Inversion of cyanamide with a breathing coordinate

In cyanamide (SMILES N#CN), let x be the part of the nuclei's displacement that changes sign when the pyramid at the N of NH₂ inverts, and y the accompanying part that does not, in mass-weighted units of 0.578 and 0.157 √u Å. In cm⁻¹, on the whole plane,

H = −50.5 ∂²/∂x² − 680 ∂²/∂y² + V(x) + 2670(y − x²)², V = −1230.3x² + 682.3x⁴ + 62.4x⁶.

The surface was fitted to CCSD(T)/def2-TZVPP energies near the valley, for |x| ≤ 1.25 (rms error 70 cm⁻¹); the rounded numbers define H. With other modes frozen and an approximate barrier, its splittings can be far from the molecule's. Bound the lowest levels that are even and odd in x, E₀ and E₁, and δ = E₁ − E₀. All claims are about this model, not about experiment.

Bounds, including intermediate ones, derived ones and any figure marked "at least", are rounded outwards (lower ones down, upper ones up). Percentages and values of δ come from the printed numbers.

The valley y = x² has minima of −515.7 at x = ±0.901. At each x, the motion in y is an oscillator with ground energy √(680·2670) ≥ 1347.442. Replacing it by that number lowers H (Brattsev and Epstein's form of the Born–Oppenheimer bound). The remaining −50.5 d²/dx² + V has certified levels above −216.215 and −157.762, so E₀ and E₁ are at least 1131.227 and 1189.680.

The same oscillator state, f(x)exp(−a(y − x²)²/2) with a = √(2670/680), gives Born and Huang's upper bounds. Its dependence on x adds 2·50.5·ax² ≤ 200.2x² to V, and the levels are at most 1227.437 and 1323.540. Holding the Gaussian at y = 0.19 instead turns V into 96.387 − 2244.9x² + 3352.3x⁴ + 62.4x⁶, and gives 1374.543 and 1611.615.

For a convergent lower bound, set aside 0.2 of the spring as a fixed oscillator:

2670(y − x²)² = 534(y − 0.19)² + 2136S² − (534/0.8)(x² − 0.19)², S = y − 0.19 − (x² − 0.19)/0.8.

V plus the negative term is about −5556.197 + 1420.15x² + (451.6 + 62.4x²)(x² − 3.5)². So H is two oscillators, with quanta 535.60 and 1205.2, plus squares. Bazley and Fox's S² ≥ SPS, with P the projector on products of N states in x, of one parity, and L in y, and the like for the other squares, leaves a finite matrix. The upper ends are Ritz values in (N + 2) × (L + 1) states. Past 8 × 6, each row is the tightest on E₀ of three sizes tried.

N × L | E₀ | E₁ | δ | time
3 × 2 | [−644, 1327] | [−38, 1431] | [−1365, 2075] | 20 ms
4 × 3 | [612, 1268] | [1077, 1346] | [−191, 734] | 30 ms
6 × 4 | [1143, 1228] | [1215, 1312] | [−13, 169] | 30 ms
8 × 6 | [1198, 1212] | [1278, 1294] | [66, 96] | 50 ms
8 × 11 | [1207.95, 1208.30] | [1289.34, 1289.72] | [81.04, 81.77] | 90 ms
11 × 15 | [1208.237, 1208.248] | [1289.654, 1289.667] | [81.406, 81.430] | 200 ms
15 × 20 | [1208.24648, 1208.24667] | [1289.66528, 1289.66551] | [81.41861, 81.41903] | 600 ms

This passes the adiabatic lower bound at 6 × 4. Relative to the zero-point energy 1720, that bound is off by 4.5%, Born and Huang's by 1.1% and the fixed Gaussian's by 9.7%. For this model of cyanamide, the best bounds above give 81.41861 ≤ δ ≤ 81.41903. Differences of one-sided bounds are not bounds: the valley alone gives δ ≈ 58.453 (too low), Born and Huang's state gives δ ≈ 96.103 (too high) and the fixed Gaussian gives δ ≈ 237.072 (too high). E₀ lies below the saddle's energy plus the zero-point energy in y, by at least 130.

Gaps and ratios use the printed bounds unless stated. Intermediate decimals and uncertified values are each rounded from full precision.